Weighted clusters for a compass-type model on the simple cubic lattice

Spins 1/2 with Pauli matrices σ = (X, Y, Z) sit on the infinite simple cubic lattice. Its 3D cell has three sites (A1 to A3), and A3(0,1,0) is A3 shifted by (0,1,0) cells. Each cell's nine bonds are equivalent, with K = 1: x-bonds A1–A2, A1–A3(0,1,0), A2–A3(0,1,−1); y-bonds A1–A2(−1,1,0), A1–A3(−1,1,0), A2–A3(0,0,−1); z-bonds A1–A2(−1,0,0), A1–A3, A2–A3(1,0,−1).
H = Σ K σᵞᵢσᵞⱼ counts each bond once. Here γ is the bond's own axis. Bound the ground-state energy per site, e.

Bounds are rounded outwards (lower ones down, upper ones up). Gaps and percentages come from the printed numbers.

Let k be the mean of ⟨σᵞσᵞ⟩ over the bonds. Then e = 3k. A symmetry that permutes the bonds' axes permutes X, Y and Z with them, by a rotation that includes time reversal if the permutation is odd. A site's half of its bonds splits by axis into anticommuting sums, with norms (1, 1, 1) at A1. Their squares add, so e ≥ −√(1² + 1² + 1²) ≥ −1.7321.

Any state bounds e from above. These repeat a unit along the given cell vectors, perhaps with commuting or disjoint gates on top, so that interval arithmetic can evaluate them on the infinite lattice.
optimized unit | repeated by | e ≤
six unentangled spins | (1,0,0) (0,1,1) (0,1,−1) | −1 + 10⁻⁶
six spins with 18 commuting gates exp(−iθSᶻSᶻ), one a bond, in local axes | (1,0,0) (0,1,1) (0,1,−1) | −1.2286
one 16-site and one 8-site cluster | (2,−2,0) (1,1,0) (0,0,2) | −1.1489
one 12-site cluster joined by three 4-site gates | (1,0,1) (1,0,−1) (0,2,0) | −1.2271

For Anderson's cluster bound, spread one cell's total coupling, 9 for k, over the matching terms in a cluster, to make an operator W. Averaged over its symmetry copies, ⟨W⟩ = 3e in the ground state, so e ≥ λ/3 for its lowest eigenvalue λ. The weights can be tuned, and other terms added with weights that cancel over equivalent places, since neither changes that average. These are six of 46 clusters tried with tuned weights, each the best trade-off of bound and simplicity in its size range, except IV, picked as a weaker contrast:
I, A1 with three of its six neighbours: A1, A2(−1,0,0), A2(−1,1,0), A2
II, a square with two of its 16 neighbours and one further site: A1, A2, A1(1,0,0), A3(0,1,0), A2(−1,0,0), A3(−1,1,0), A1(−1,0,0)
III, a square with four of its 16 neighbours and one further site: A1, A2, A1(1,0,0), A3(0,1,0), A2(−1,0,0), A3(−1,1,0), A1(−1,0,0), A3, A2(−1,1,0)
IV, A1 with its six neighbours and three further sites: A1, A2, A3, A2(−1,0,0), A3(0,1,0), A2(−1,1,0), A3(−1,1,0), A1(−1,0,0), A1(0,1,0), A1(1,−1,0)
V, a hexagon with five of its 20 neighbours: A1, A2, A1(1,0,0), A2(0,1,0), A1(0,1,0), A2(−1,1,0), A3(0,1,−1), A3(0,1,0), A1(−1,1,0), A3(−1,1,0), A3(−1,2,0)
VI, a hexagon with six of its 20 neighbours: A1, A2, A1(1,0,0), A2(0,1,0), A1(0,1,0), A2(−1,1,0), A3(0,1,−1), A3(0,1,0), A1(−1,1,0), A3(−1,1,0), A3(−1,2,0), A1(1,1,0)

The table has certified lower bounds on e, with the number of free weights in brackets. The gap is from a row's best bound to the best trial state's energy, relative to that energy's magnitude, 1.2286.
cluster | sites | bonds | equal weights | tuned weights | added pair terms | added four-site terms | gap | seconds
I | 4 | 3 | −1.7321 | none free | −1.7321 (2) | none free | 41% | <0.1
II | 7 | 8 | −1.9212 | −1.6464 (3) | −1.6464 (21) | −1.6195 (53) | 32% | 0.7
III | 9 | 10 | −1.7458 | −1.6046 (4) | −1.4876 (42) | not run | 21% | 2
IV | 10 | 12 | −1.9428 | −1.6321 (1) | −1.4908 (10) | not run | 21% | 0.8
V | 11 | 17 | −1.6454 | −1.5733 (16) | −1.5558 (143) | not run | 27% | 37
VI | 12 | 18 | −1.6196 | −1.5607 (17) | not run | not run | 27% | 10
On III, tuned weights close 27% of the gap from −1.7458 and added pair terms 23%. The 9 sites of III beat the 10 of IV by 0.0032.

Number the sites of VI from 1 to 12. Each row's terms share its weight evenly.
for | terms | equal weight | mean in a ground state of that W | tuned weight
k | 1–2 | 0.5 | −0.606 | 0.17
k | 1–6 | 0.5 | −0.403 | 0.94
k | 1–8 | 0.5 | −0.473 | 0.41
k | 1–10 | 0.5 | −0.620 | 0.14
k | 2–3 | 0.5 | −0.494 | 0.19
k | 2–7 | 0.5 | −0.591 | 0.34
k | 3–4 | 0.5 | −0.597 | 0.27
k | 3–8 | 0.5 | −0.578 | 0.26
k | 4–5 | 0.5 | −0.312 | 1.15
k | 4–7 | 0.5 | −0.468 | 0.62
k | 4–12 | 0.5 | −0.642 | 0.35
k | 5–6 | 0.5 | −0.617 | 0.99
k | 5–8 | 0.5 | −0.573 | 0.59
k | 5–11 | 0.5 | −0.465 | 0.71
k | 6–7 | 0.5 | −0.546 | 0.71
k | 6–9 | 0.5 | −0.481 | 0.82
k | 9–10 | 0.5 | −0.516 | 0.19
k | 9–11 | 0.5 | −0.735 | 0.15
Equal weights let k be −0.735 on 9–11 but −0.312 on the equivalent 4–5. Tuning gives these two terms the weights 0.15 and 1.2, and both means become −0.520 in a mixture of the tuned W's lowest states. With these rounded weights, interval Cholesky factorization proves W ≥ −4.6822, so e ≥ −1.5608. The table's −1.5607 comes from a separate certificate, with the weights tuned to seven decimals.

The best lower bound is the table's entry for III with added pair terms, whose certificate isn't printed. So −1.4876 ≤ e ≤ −1.2286, which is 0.2286 to 0.4876 below the unentangled state's −1. Diagonalizing 12 sites with periods (1,0,1) (1,0,−1) (1,−2,0) gives an uncertified −1.3369.